Classical Heisenberg spins on the fcc lattice, with J₁, J₂, J₄, J₅ and J₆

The infinite fcc lattice consists of the integer points (x, y, z) with x + y + z even, with metric R² = x² + y² + z². Each site has a classical unit vector S in three dimensions, and H = Σ J Sᵢ·Sⱼ, counting each pair once, with couplings labelled by symmetry class.

class | R² | example | pairs per site
1 | 2 | (0,0,0) to (1,1,0) | 6
2 | 4 | (0,0,0) to (2,0,0) | 3
4 | 8 | (0,0,0) to (2,2,0) | 6
5 | 10 | (0,0,0) to (3,1,0) | 12
6 | 12 | (0,0,0) to (2,2,2) | 4

Bound the ground-state energy per site, E₀, for (J₁, J₂, J₄, J₅, J₆) = (−3, 2, 3, −2, 2), (−12, 5, −3, −3, 3), (−4, 3, 2, 2, 1) and (−6, 1, −6, 4, 4).

Decimal bounds are rounded outwards (lower ones down, upper ones up). The field that saturates the spins is rounded up, and gaps come from the printed bounds.

The Luttinger–Tisza method relaxes |S| = 1 on every site to ⟨|S|²⟩ = 1 on average. The energy is then a quadratic form in Fourier modes, so E₀ ≥ min λ(k), where λ is Λ = ½ Σ J e^(ik·r), summed over the separations r. Here k·r = ux + vy + wz.
Λ = 2J₁(cos u cos v + cos u cos w + cos v cos w) + J₂(cos 2u + cos 2v + cos 2w) + 2J₄(cos 2u cos 2v + cos 2u cos 2w + cos 2v cos 2w) + 2J₅(cos 3u cos v + cos 3u cos w + cos u cos 3v + cos u cos 3w + cos 3v cos w + cos v cos 3w) + 4J₆ cos 2u cos 2v cos 2w

Symmetric points of the zone give:
k₁ = (0°, 0°, 0°): 6J₁ + 3J₂ + 6J₄ + 12J₅ + 4J₆
k₂ = (180°, 0°, 0°): 3J₂ + 6J₄ + 4J₆ − 2J₁ − 4J₅
k₃ = (180°, 90°, 0°): J₂ − 2J₁ − 2J₄ − 4J₅ − 4J₆
k₄ = (90°, 90°, 90°): 6J₄ − 3J₂ − 4J₆

For (−3, 2, 3, −2, 2), in terms of each class's mean C = ⟨Sᵢ·Sⱼ⟩, the energy per site is E = −18C₁ + 6C₂ + 18C₄ − 24C₅ + 8C₆ ≥ −74. A squared sum of the spins a, b, c, … of a cluster is never negative, and averaging it over the cluster's symmetry images constrains these means. Brackets give the classes of its pairs. Elaborate squares can do better than simple ones, but are listed only where they match the best bound from λ.
On the 4-site cluster a (−1,−1,0), b (2,0,0), c (1,1,0), d (0,2,0) [bc, cd in class 1; ac, bd in 4; ab, ad in 5], ⟨|a − b + c − d|²⟩ = 4 − 4C₁ + 4C₄ − 4C₅, so L₁ = 1 − C₁ + C₄ − C₅ ≥ 0.
On the 6-site cluster a (1,−1,0), b (0,0,0), c (2,0,0), d (−1,1,0), e (1,1,0), f (0,2,0) [ab, ac, bd, be, ce, df, ef in 1; ae, bc, bf, de in 2; ad, cf in 4; af, cd in 5], ⟨|a − b − c + d + e − f|²⟩ = 6 − 14C₁ + 8C₂ + 4C₄ − 4C₅, so L₂ = 3 − 7C₁ + 4C₂ + 2C₄ − 2C₅ ≥ 0.
On the rectangle a (0,0,0), b (2,2,0), c (0,0,2), d (2,2,2) [ac, bd in 2; ab, cd in 4; ad, bc in 6], ⟨|a + b + c + d|²⟩ = 4 + 4C₂ + 4C₄ + 4C₆, so L₃ = 1 + C₂ + C₄ + C₆ ≥ 0.
On a (0,0,0), b (2,0,0), c (−1,1,0), d (1,3,0) [ac in 1; ab in 2; cd in 4; ad, bc, bd in 5], ⟨|c + d − a − b|²⟩ = 4 − 2C₁ + 2C₂ + 2C₄ − 6C₅, so L₄ = 2 − C₁ + C₂ + C₄ − 3C₅ ≥ 0. So E + 658/23 = (288/23)L₁ + (6/23)L₂ + (30/23)L₃ + (84/23)L₄ + (154/23)(1 + C₆) ≥ 0.
In floating point, λ = −10, 46, 2, 4 at the symmetric points. A numerical search suggests the line k = (q, 0, 0). Along it, with t = cos q, λ = −32t³ + 44t² + 4t − 26, which is least at t = −0.0434. The least found is −26.0881, at k = (92.5°, 0°, 0°). A grid of N steps along each reciprocal period misses at most B(2π/N)²/8, where B sums bounds on Λ's second derivatives in those phases. With B = 405, the grids N = 8, 64, 8192 (refined only where needed, in interval arithmetic) have the least λ = −26, −26, −26.0881, and so prove E₀ ≥ −57.3, −26.49, −26.0882, in 0.2 s.
Coplanar spins at azimuth k·r on the site at r, with k = (92.5°, 0°, 0°), all at polar angle 90° (as whenever none is given), have C = (0.3042537, 0.3346018, −0.3307965, 0.3623023, −0.9961947) and E ≤ −26.0881. So −26.0882 ≤ E₀ ≤ −26.0881. Relative to the size of the upper bound, the gaps were 184% (bonds), 9.7% (squares) and 0.00038% (Luttinger–Tisza, all from the grid and rounding). The lower bound used only ⟨|S|²⟩ = 1, so it holds for every mode. The uniform mode has eigenvalue −10, so at magnetization M, E ≥ −26.0882 + 16.0882M², and a field h ≥ 32.18, which adds −hM, saturates the spins.

For (−12, 5, −3, −3, 3), E = −72C₁ + 15C₂ − 18C₄ − 36C₅ + 12C₆ ≥ −153.
On the sites of L₃, ⟨|a − b − c + d|²⟩ = 4 − 4C₂ − 4C₄ + 4C₆, so L₅ = 1 − C₂ − C₄ + C₆ ≥ 0. So E + 99 = (27/4)L₂ + 12L₅ + (99/4)(1 − C₁) + (39/2)(1 − C₄) + (45/2)(1 − C₅) ≥ 0.
Here λ = −99, 45, 35, −45 at the symmetric points. The least found is −99, at k₁.
Collinear spins with k = (0°, 0°, 0°) have C = (1, 1, 1, 1, 1) and E = −99. So E₀ = −99. The gaps were 55% (bonds) and 0 (squares).

For (−4, 3, 2, 2, 1), E = −24C₁ + 9C₂ + 12C₄ + 24C₅ + 4C₆ ≥ −73.
On the regular tetrahedron a (0,0,0), b (2,2,0), c (2,0,2), d (0,2,2) [all pairs in class 4], ⟨|a + b + c + d|²⟩ = 4 + 12C₄, so L₆ = 1 + 3C₄ ≥ 0.
On the centred square a (0,0,0), b (2,0,0), c (1,1,0), d (0,2,0), e (2,2,0) [ac, bc, cd, ce in 1; ab, ad, be, de in 2; ae, bd in 4], ⟨|a + b − 2c + d + e|²⟩ = 8 − 16C₁ + 8C₂ + 4C₄, so L₇ = 2 − 4C₁ + 2C₂ + C₄ ≥ 0.
On the octahedron a (0,0,0), b (0,2,0), c (2,2,0), d (0,0,2), e (2,0,2), f (2,2,2) [ab, ad, bc, cf, de, ef in 2; ac, ae, bd, bf, ce, df in 4; af, be, cd in 6], ⟨|a + b + c + d + e + f|²⟩ = 6 + 12C₂ + 12C₄ + 6C₆, so L₈ = 1 + 2C₂ + 2C₄ + C₆ ≥ 0.
On (0,0,0), (3,1,0), (1,3,0) [bc in 4; ab, ac in 5], L₉ = ⟨|a + b + c|²⟩ = 3 + 2C₄ + 4C₅ ≥ 0.
On a (0,0,0), b (1,1,0), c (3,1,0), d (0,2,0) [ab, bd in 1; ad, bc in 2; ac, cd in 5], ⟨|a − b + c + d|²⟩ = 4 − 4C₁ + 4C₅, so L₁₀ = 1 − C₁ + C₅ ≥ 0. So E + 88/3 = (5/6)L₆ + (1/2)L₇ + 4L₈ + (1/2)L₉ + 22L₁₀ ≥ 0.
Here λ = 25, 25, −5, −1 at the symmetric points. A numerical search suggests the line k = (q, q, q). Along it, with t = cos 2q, λ = 4t³ + 36t² + 9t − 24, which is least at t = −0.1277. The least found is −24.5706, at k = (48.7°, 48.7°, 48.7°). With B = 351, the grids N = 8, 64, 8192 have the least λ = −24, −24.5401, −24.57057, and so prove E₀ ≥ −51.1, −24.97, −24.5706, in 0.4 s.
Coplanar spins with k = (48.7°, 48.7°, 48.7°) have C = (0.43560, −0.12880, 0.01659, −0.54781, −0.00214) and E ≤ −24.5705. So −24.5706 ≤ E₀ ≤ −24.5705. The gaps were 197% (bonds), 19% (squares) and 0.00041% (Luttinger–Tisza, all from the grid and rounding).

For (−6, 1, −6, 4, 4), E = −36C₁ + 3C₂ − 36C₄ + 48C₅ + 16C₆ ≥ −139.
On the rectangle a (1,−1,0), b (2,0,0), c (−1,1,0), d (0,2,0) [ab, cd in 1; ac, bd in 4; ad, bc in 5], ⟨|b + c − a − d|²⟩ = 4 − 4C₁ − 4C₄ + 4C₅, so L₁₁ = 1 − C₁ − C₄ + C₅ ≥ 0.
On the tetrahedron a (0,0,0), b (3,1,0), c (0,2,0), d (1,1,2) [ac in 2; ad, cd in a further class 3, with R² = 6; bd in 4; ab, bc in 5], ⟨|a + b + c − d|²⟩ = 4 + 2C₂ − 2C₄ + 4C₅ − 4C₃, so 2 + C₂ − C₄ + 2C₅ − 2C₃ ≥ 0. On the tetrahedron a (1,2,−1), b (2,0,0), c (−1,0,1), d (0,2,2) [ab, cd in 3; ad, bc in 5; ac, bd in 6], ⟨|a + b + c + d|²⟩ = 4 + 4C₅ + 4C₆ + 4C₃, so 1 + C₅ + C₆ + C₃ ≥ 0. Adding these two with weights 1 and 2 cancels C₃ and leaves L₁₂ = 4 + C₂ − C₄ + 4C₅ + 2C₆ ≥ 0.
On the tetrahedron a (1,2,−1), b (2,0,0), c (−1,0,1), d (0,2,2) [ab, cd in 3; ad, bc in 5; ac, bd in 6], ⟨|a + b + c + d|²⟩ = 4 + 4C₅ + 4C₆ + 4C₃, so 1 + C₅ + C₆ + C₃ ≥ 0. On the rectangle a (1,2,−1), b (2,2,0), c (−1,0,1), d (0,0,2) [ab, cd in 1; ac, bd in 6; ad, bc in a further class 7, with R² = 14], ⟨|b + d − a − c|²⟩ = 4 − 4C₁ + 4C₆ − 4C₇, so 1 − C₁ + C₆ − C₇ ≥ 0. On the tetrahedron a (−1,−1,0), b (1,1,0), c (0,2,0), d (2,0,2) [bc in 1; bd in 3; ab in 4; ac in 5; cd in 6; ad in 7], ⟨|a − b + 2c + 2d|²⟩ = 10 − 4C₁ − 2C₄ + 4C₅ + 8C₆ − 4C₃ + 4C₇, so 5 − 2C₁ − C₄ + 2C₅ + 4C₆ − 2C₃ + 2C₇ ≥ 0. Adding these three with weights 2, 2 and 1 cancels C₃ and C₇ and leaves L₁₃ = 9 − 4C₁ − C₄ + 4C₅ + 8C₆ ≥ 0. So E + 55 = 32L₁₁ + 3L₁₂ + L₁₃ + 2(1 + C₆) ≥ 0.
Here λ = −5, −21, −7, −55 at the symmetric points. The least found is −55, at k₄.
Collinear spins with k = (90°, 90°, 90°) have C = (0, −1, 1, 0, −1) and E = −55. So E₀ = −55. The gaps were 153% (bonds) and 0 (squares).